Counting the levels of a harmonic trap with a soft Coulomb centre

In the continuum in three dimensions, H = −½∇² + V(r) (ħ = 1, unit mass), with V(r) = r²/2 − 4/√(1 + r²). For E = 8, 6 and 3, limit the number N(ℓ) of levels below E with angular momentum ℓ, and the total Σ(2ℓ + 1)N(ℓ).

Limits and their constants are rounded outwards to the digits shown (lower ones down, upper ones up), before being turned into whole counts. The tables' limits and the percentages come from the printed numbers.

In t = ln r, N(ℓ) counts the levels of −d²/dt² − q below −λ², where λ = ℓ + ½ and q = r²(E − V)/0.5. At E = 8, q = 16r² − r⁴ + 8r²/√(1 + r²), which peaks at r ≈ 3.0 and vanishes at 4.22. As q ≤ 85.86 ≤ 9.5², only ℓ ≤ 8 can count (Hardy). Each nodal interval needs its own share of ∫q₊^p dt, where q₊ = max(q, 0) (Bargmann for p = 1, otherwise Glaser–Martin–Grosse–Thirring):
∫q₊ dt ≈ 89.878, times 1/2, gives N ≤ 44.94/λ
∫q₊² dt ≈ 5144.6, times 3/16, gives N ≤ 964.7/λ³
∫q₊⁴ dt ≈ 2.5959×10⁷, times 945/8192, gives N ≤ 2995000/λ⁷
∫√q₊ dt ≈ 15.160, times 2/π, gives N ≤ 9.66, as V is monotonic (Calogero–Cohn)
Solvable wells in t, with y ∝ r^b, give both limits. Morse's c + A(2y − y²) has ⌈(√A − √(λ² − c))/|b| − ½⌉ levels. A negative count means none. Interval arithmetic proves:
(a) Aimed at ℓ = 6, y = (r/3)² allows q ≥ −5.44 + 90(2y − y²), so N ≥ ⌈4.243 − √(λ² + 5.44)/2⌉.
(b) Aimed at ℓ = 0, y = (r/2.8)² allows q ≥ 81(2y − y²), so N ≥ ⌈4.000 − λ/2⌉.
(c) Aimed at ℓ = 6, y = (r/3)² allows q ≤ 6.36 + 81(2y − y²), so N ≤ ⌈4.000 − √(λ² − 6.36)/2⌉ for λ² > 6.36.
(d) Aimed at ℓ = 0, y = (r/3.5)² allows q ≤ 0.09 + 140(2y − y²), so N ≤ ⌈5.417 − √(λ² − 0.09)/2⌉.
The table has the three integral limits that depend on λ, which are to be rounded down, and the lettered ones, which are to be rounded up. Then come the range that all the limits prove, Calogero and Cohn's included, and the true N from a validated node count.
ℓ | p=1 | p=2 | p=4 | (a) | (b) | (c) | (d) | proved | N
0 | 89.9 | 7720 | 384000000 | 3.05 | 3.75 | none | 5.22 | 4–6 | 5
1 | 29.96 | 286 | 176000 | 2.85 | 3.25 | none | 4.69 | 4–5 | 4
2 | 17.98 | 61.8 | 4910 | 2.53 | 2.75 | none | 4.18 | 3–5 | 4
3 | 12.9 | 22.6 | 466 | 2.14 | 2.25 | 2.79 | 3.68 | 3 | 3
4 | 9.99 | 10.6 | 80.2 | 1.70 | 1.75 | 2.14 | 3.18 | 2–3 | 2
5 | 8.18 | 5.80 | 19.7 | 1.25 | 1.25 | 1.56 | 2.68 | 2 | 2
6 | 6.92 | 3.52 | 6.11 | 0.79 | 0.75 | 1.01 | 2.18 | 1–2 | 1
7 | 5.992 | 2.29 | 2.25 | 0.31 | 0.25 | 0.47 | 1.68 | 1 | 1
8 | 5.29 | 1.58 | 0.94 | −0.17 | −0.25 | −0.05 | 1.17 | 0 | 0
The total, 126, is bracketed by 4 + 12 + 15 + 21 + 18 + 22 + 13 + 15 = 120 and 6 + 15 + 25 + 21 + 27 + 22 + 26 + 15 = 157. For ℓ ≤ 8, Bargmann alone allows 752, and all the integrals 349. Numerically, as λ rises from ½, N drops at λ ≈ 0.649, 2.591, 4.497, 6.398 and 8.307. These have Σλ ≈ 22.442 and Σλ³ ≈ 943.74, which are 50% and 98% of their Lieb–Thirring limits, 44.94 and 964.7.

At E = 6, q = 12r² − r⁴ + 8r²/√(1 + r²), which peaks at r ≈ 2.6 and vanishes at 3.75. As q ≤ 54.84 ≤ 7.5², only ℓ ≤ 6 can count. The integrals are about 57.985, 2123.5, 4374200 and 12.207, so N ≤ 28.993/λ, 398.2/λ³, 504600/λ⁷ and 7.78.
(a) Aimed at ℓ = 0, y = (r/2.6)² allows q ≥ 54(2y − y²), so N ≥ ⌈3.174 − λ/2⌉.
(b) Aimed at ℓ = 4, y = (r/2.7)² allows q ≤ 4.36 + 53(2y − y²), so N ≤ ⌈3.141 − √(λ² − 4.36)/2⌉ for λ² > 4.36.
(c) Aimed at ℓ = 0, y = (r/3.1)² allows q ≤ 0.08 + 91(2y − y²), so N ≤ ⌈4.270 − √(λ² − 0.08)/2⌉.
ℓ | p=1 | p=2 | p=4 | (a) | (b) | (c) | proved | N
0 | 57.99 | 3190 | 64600000 | 2.92 | none | 4.07 | 3–5 | 4
1 | 19.4 | 118 | 29600 | 2.42 | none | 3.54 | 3–4 | 3
2 | 11.6 | 25.5 | 827 | 1.92 | 2.46 | 3.03 | 2–3 | 3
3 | 8.29 | 9.29 | 78.5 | 1.42 | 1.74 | 2.53 | 2 | 2
4 | 6.45 | 4.37 | 13.6 | 0.92 | 1.15 | 2.03 | 1–2 | 2
5 | 5.28 | 2.40 | 3.32 | 0.42 | 0.60 | 1.53 | 1 | 1
6 | 4.47 | 1.45 | 1.03 | −0.08 | 0.07 | 1.03 | 0–1 | 0
The total, 71, is bracketed by 3 + 9 + 10 + 14 + 9 + 11 = 56 and 5 + 12 + 15 + 14 + 18 + 11 + 13 = 88.

At E = 3, q = 6r² − r⁴ + 8r²/√(1 + r²), which peaks at r ≈ 2.0 and vanishes at 2.93. As q ≤ 22.32 ≤ 5.5², only ℓ ≤ 4 can count. The integrals are about 24.097, 360.97, 123510 and 7.9027, so N ≤ 12.05/λ, 67.69/λ³, 14250/λ⁷ and 5.04.
(a) Aimed at ℓ = 0, y = (r/2)² allows q ≥ 22(2y − y²), so N ≥ ⌈1.845 − λ/2⌉.
(b) Aimed at ℓ = 3, y = (r/2.1)² allows q ≤ 4.01 + 19(2y − y²), so N ≤ ⌈1.680 − √(λ² − 4.01)/2⌉ for λ² > 4.01.
(c) Aimed at ℓ = 0, y = (r/2)^(3/2) allows q ≤ 23(2y − y²), so N ≤ ⌈2.698 − 2λ/3⌉.
ℓ | p=1 | p=2 | p=4 | (a) | (b) | (c) | proved | N
0 | 24.1 | 542 | 1830000 | 1.59 | none | 2.37 | 2–3 | 2
1 | 8.04 | 20.1 | 835 | 1.09 | none | 1.70 | 2 | 2
2 | 4.82 | 4.34 | 23.4 | 0.59 | 0.94 | 1.04 | 1 | 1
3 | 3.45 | 1.58 | 2.22 | 0.09 | 0.25 | 0.37 | 1 | 1
4 | 2.68 | 0.75 | 0.39 | −0.41 | −0.33 | −0.30 | 0 | 0
The total, 20, is bracketed by 2 + 6 + 5 + 7 = 20 and 3 + 6 + 5 + 7 = 21.